Ising model on the stacked triangular lattice, with J₁, J₂, W and h

The infinite stacked triangular lattice consists of the integer points (x, y, z), with metric R² = x² + xy + y² + 2z². Each site has a spin σ = ±1, and H = Σ J σᵢσⱼ + Σ W σᵢσⱼσₖ − Σ h σᵢ, counting each pair once, with couplings labelled by symmetry class. W acts on every image of the equilateral triangle (0,0,0), (1,0,0), (0,1,0) (2 per site).

class | R² | example | pairs per site
1 | 1 | (0,0,0) to (1,0,0) | 3
2 | 2 | (0,0,0) to (0,0,1) | 1

Bound the ground-state energy per site, E₀, for (J₁, J₂, W, h) = (3, 1, −1, 1), (4, −1, −1, 1) and (3, 2, 1, 3).

With spatial averages M = ⟨σ⟩, C = ⟨σᵢσⱼ⟩ and T = ⟨σᵢσⱼσₖ⟩, the energy per site is E = 3J₁C₁ + J₂C₂ + 2WT − hM. An inequality that holds in every state of a small cluster can be averaged over all the cluster's symmetry images. That makes it a linear constraint on these moments in any configuration, periodic or not. Below, a, b, c, … are the values on a cluster's sites, in order, and brackets give the classes of their pairs. Each step adds a constraint that the last optimum violates, and minimizes E again. The steps were picked from a wider search, with the final certificate known.

For (3, 1, −1, 1), E = −M + 9C₁ + C₂ − 2T. Term by term, E ≥ −13 at the moments (M, C₁, C₂, T) = (1, −1, −1, 1).
On the pair a (0,0,0), b (0,0,1) [in class 2], L₁ = ⟨(1−a)(1−b)⟩ = 1 − 2M + C₂ ≥ 0. It was −2 at the last optimum; now linear programming gives E ≥ −12 at (0, −1, −1, 1).
On the equilateral triangle a (0,0,0), b (1,0,0), c (0,1,0) [all pairs in class 1], ⟨(a+b+c)²⟩ = 3 + 6C₁ ≥ 1, as the sum is odd, so L₂ = 1 + 3C₁ ≥ 0. It was −2; now E ≥ −6 at (0, −1/3, −1, 1).
On (0,0,0), (1,0,0), (0,1,0) [all pairs in class 1; abc in T], L₃ = ⟨(1−a)(1−b)(1−c)⟩ = 1 − 3M + 3C₁ − T ≥ 0. It was −1; now E ≥ −17/3 at (−1/3, −1/3, −1, 1).
On the sites of L₁, L₄ = ⟨(1+a)(1+b)⟩ = 1 + 2M + C₂ ≥ 0. It was −2/3; now E ≥ −5 at (−1/3, −1/3, −1/3, 1).
The certificate is E + 5 = 2L₂ + L₃ + L₄ + (1 − T), in which no term is negative. From above, a search of periodic cells suggests σ = +1 only where x − y − z ≡ 0 mod 3 (3-site cell). Per cell 6 of 9 and 2 of 3 pairs are antiparallel, which matches the optimum, so E₀ = −5.
Relative to the ordering energy (a uniformly random configuration’s energy minus this one’s), 5, the gap went 160%, 140%, 20%, 13%, 0, and dropping one constraint reopens it to 80% (L₂), 20% (L₃) or 13% (L₄). For general couplings the multipliers are (3J₁ − 2J₂ − h)/3 on L₂, (2J₂ + h)/3 on L₃, J₂ on L₄ and (−2J₂ − 6W − h)/3 on (1 − T). Varying h alone, the proof holds for −2 ≤ h ≤ 4. Above 4 the structure is beaten by σ = −1 only where y + z ≡ 0 mod 2 (2-site cell), with moments (0, −1/3, −1, 0).

For (4, −1, −1, 1), E = −M + 12C₁ − C₂ − 2T. With L₁ to L₄, E ≥ −20/3 at (−1/3, −1/3, 1, 1).
The certificate is E + 20/3 = (11/3)L₂ + (1/3)L₃ + (1 − C₂) + (5/3)(1 − T). Take σ = +1 only where x − y ≡ 0 mod 3 (3-site cell). Per cell 6 of 9 and 0 of 3 pairs are antiparallel, which matches the optimum, so E₀ = −20/3.
Relative to the ordering energy, 20/3, dropping one constraint reopens the gap to 110% (L₂) or 20% (L₃). As M = −1/3 + (1/3)L₂ − (1/3)L₃ + (1/3)(1 − T), any configuration within ε of E₀ has −1/3 − ε ≤ M ≤ −1/3 + (1/5)ε.

For (3, 2, 1, 3), E = −3M + 9C₁ + 2C₂ + 2T. With L₁ to L₄, E ≥ −7 at (0, −1/3, −1, −1).
On the sites of L₃, L₅ = ⟨(1+a)(1+b)(1+c)⟩ = 1 + 3M + 3C₁ + T ≥ 0. It was −1; now E ≥ −20/3 at (1/3, −1/3, −1/3, −1).
The certificate is E + 20/3 = 2L₁ + (8/3)L₂ + (1/3)L₅ + (5/3)(1 + T). Take σ = −1 only where x − y − z ≡ 0 mod 3 (3-site cell). Per cell 6 of 9 and 2 of 3 pairs are antiparallel, which matches the optimum, so E₀ = −20/3.
Relative to the ordering energy, 20/3, the gap went 5.0%, 0, and dropping one constraint reopens it to 20% (L₁) or 5.0% (L₅). Dropping just L₂ costs nothing. For general couplings the multipliers are J₂ on L₁, (3J₁ − 2J₂ + h)/3 on L₂, (2J₂ − h)/3 on L₅ and (6W + h − 2J₂)/3 on (1 + T). Varying h alone, the proof holds for −2 ≤ h ≤ 4.

The searches whose results were kept took 0.01 s, with candidate clusters and inequalities already listed.